A parabolic quantum dot with Dresselhaus coupling in a magnetic field

An electron in the continuum plane has H = ½π² + ½r² + 1.25(σ_xπ_x − σ_yπ_y) + σ_z, with π = p + 0.75(−y, x) for a field B = 1.5, Pauli matrices σ and ħ = m = e = 1. Enclose E, the second level with J = L_z − σ_z/2 = −1/2.

Bounds, including intermediate ones, are rounded outwards (lower ones down, upper ones up). Relative gaps and percentages come from the printed numbers.

The Fock–Darwin frequencies are Ω = √(1 + 0.5625) = 1.25 and Ω ± B/2 = 2 and 0.5. With n₊ and n₋ circular quanta, L_z = n₊ − n₋ and the energy is 1.25 + 2n₊ + ½n₋ + σ_z. The coupling raises n₊ while turning ↓ to ↑, with the squared element (1.25·2)²(n₊ + 1)/1.25 = 5(n₊ + 1), and raises n₋ while turning ↑ to ↓, with 0.3125(n₋ + 1). The sector is a chain with energies aᵢ and bonds bᵢ from i to i + 1:
i | n₊, n₋, spin | aᵢ | bᵢ²
0 | 0, 0, ↑ | 2.25 | 0.3125
1 | 0, 1, ↓ | 0.75 | 5
2 | 1, 1, ↑ | 4.75 | 0.625
3 | 1, 2, ↓ | 3.25 | 10
4 | 2, 2, ↑ | 7.25 | 0.9375
5 | 2, 3, ↓ | 5.75 | 15
6 | 3, 3, ↑ | 9.75 | 1.25
7 | 3, 4, ↓ | 8.25 | 20
8 | 4, 4, ↑ | 12.25 | 1.5625
9 | 4, 5, ↓ | 10.75 | 25
10 | 5, 5, ↑ | 14.75 | 1.875
11 | 5, 6, ↓ | 13.25 | 30

Cutting the chain gives upper bounds. For lower bounds, Cauchy–Schwarz trades each bond b of the tail for shifts −w and −b²/w of its two sites. If the tail then stays above ε, there are at most as many levels below ε as negative pivots dᵢ = aᵢ − ε − bᵢ²/dᵢ₊₁.

Keep 5 sites, with w alternating between 0.4 and 2 from b₄ on. Site 5 becomes 5.75 − 2 − 0.9375/0.4 ≥ 1.406, and site 6 becomes 9.75 − 0.4 − 15/2 ≥ 1.850. Every two sites these rise by 1.7 and 0. At ε = 1.356:
  d₄ = 5.894 − 0.4 ≈ 5.494
  d₃ = 1.894 − 10/5.494 ≈ 0.07383
  d₂ = 3.394 − 0.625/0.07383 ≈ −5.07
  d₁ = −0.606 + 5/5.07 ≈ 0.380
  d₀ = 0.894 − 0.3125/0.380 ≈ 0.072
With one negative pivot, E ≥ 1.356. The plain cut at ε = 1.448 has
  d₄ = 5.802
  d₃ = 1.802 − 10/5.802 ≈ 0.078456
  d₂ = 3.302 − 0.625/0.078456 ≈ −4.664
  d₁ = −0.698 + 5/4.664 ≈ 0.374
  d₀ = 0.802 − 0.3125/0.374 ≈ −0.034
With two negative pivots, E ≤ 1.448.

Keep 10 sites, with w alternating between 2 and 0.19 from b₉ on. Site 10 becomes 14.75 − 0.19 − 25/2 ≥ 2.0600000, and site 11 becomes 13.25 − 2 − 1.875/0.19 ≥ 1.3815789. Every two sites these rise by 0 and 0.86. At ε = 1.3643277:
  d₉ = 9.3856723 − 2 ≈ 7.386
  d₈ = 10.8856723 − 1.5625/7.386 ≈ 10.6741
  d₇ = 6.8856723 − 20/10.6741 ≈ 5.01198
  d₆ = 8.3856723 − 1.25/5.01198 ≈ 8.1362699
  d₅ = 4.3856723 − 15/8.1362699 ≈ 2.54207564
  d₄ = 5.8856723 − 0.9375/2.54207564 ≈ 5.5168791826
  d₃ = 1.8856723 − 10/5.5168791826 ≈ 0.0730533049
  d₂ = 3.3856723 − 0.625/0.0730533049 ≈ −5.16972435
  d₁ = −0.6143277 + 5/5.16972435 ≈ 0.35284186
  d₀ = 0.8856723 − 0.3125/0.35284186 ≈ 0.0000064
With one negative pivot, E ≥ 1.3643277. The plain cut at ε = 1.3643307 has
  d₉ = 9.3856693
  d₈ = 10.8856693 − 1.5625/9.38567 ≈ 10.7191921
  d₇ = 6.8856693 − 20/10.7191921 ≈ 5.01985704
  d₆ = 8.3856693 − 1.25/5.01985704 ≈ 8.136658225
  d₅ = 4.3856693 − 15/8.136658225 ≈ 2.542160628
  d₄ = 5.8856693 − 0.9375/2.542160628 ≈ 5.5168885118
  d₃ = 1.8856693 − 10/5.5168885118 ≈ 0.0730533701
  d₂ = 3.3856693 − 0.625/0.0730533701 ≈ −5.16971971
  d₁ = −0.6143307 + 5/5.16971971 ≈ 0.35283972
  d₀ = 0.8856693 − 0.3125/0.35283972 ≈ −0.0000020
With two negative pivots, E ≤ 1.3643307.

In exact arithmetic, with gaps relative to the oscillator energy 1.25:
sites | first w | lower | upper | relative gap | seconds
2 | 2.1 | 0.7 | 2.5 | 1.4 | 0.03
3 | 1.6 | 0.7 | 2.4 | 1.4 | 0.03
4 | 2 | 1.1 | 2.4 | 1.0 | 0.04
5 | 0.4 | 1.356 | 1.448 | 0.074 | 0.04
6 | 2 | 1.358 | 1.400 | 0.034 | 0.04
8 | 2 | 1.36428 | 1.36483 | 4.4e-4 | 0.04
10 | 2 | 1.3643277 | 1.3643307 | 2.4e-6 | 0.04
12 | 2 | 1.3643279721 | 1.3643279804 | 6.6e-9 | 0.05

The eigenstate's weights on sites 0 to 9 are about 0.0125, 0.0313, 0.0058, 0.6849, 0.2250, 0.0326, 0.0074, 3.7e-4, 6.5e-5 and 1.8e-6 (uncertified). They give ⟨σ_z⟩ ≈ −0.498. Second-order perturbation theory from site 0 gives 2.25 + 0.3125/1.5 ≈ 2.458, which is above the best upper bound by 87% of 1.25.

The lowest level at six values of J:
J | without the coupling | lower | upper
3/2 | 2.25 | 0.47801 | 0.47802
1/2 | 0.25 | −0.77449 | −0.77448
−1/2 | 0.75 | −0.39432 | −0.39431
−3/2 | 1.25 | −0.00429 | −0.00428
−5/2 | 1.75 | 0.39349 | 0.39350
−7/2 | 2.25 | 0.79757 | 0.79758
Of these, J = 1/2 is the lowest.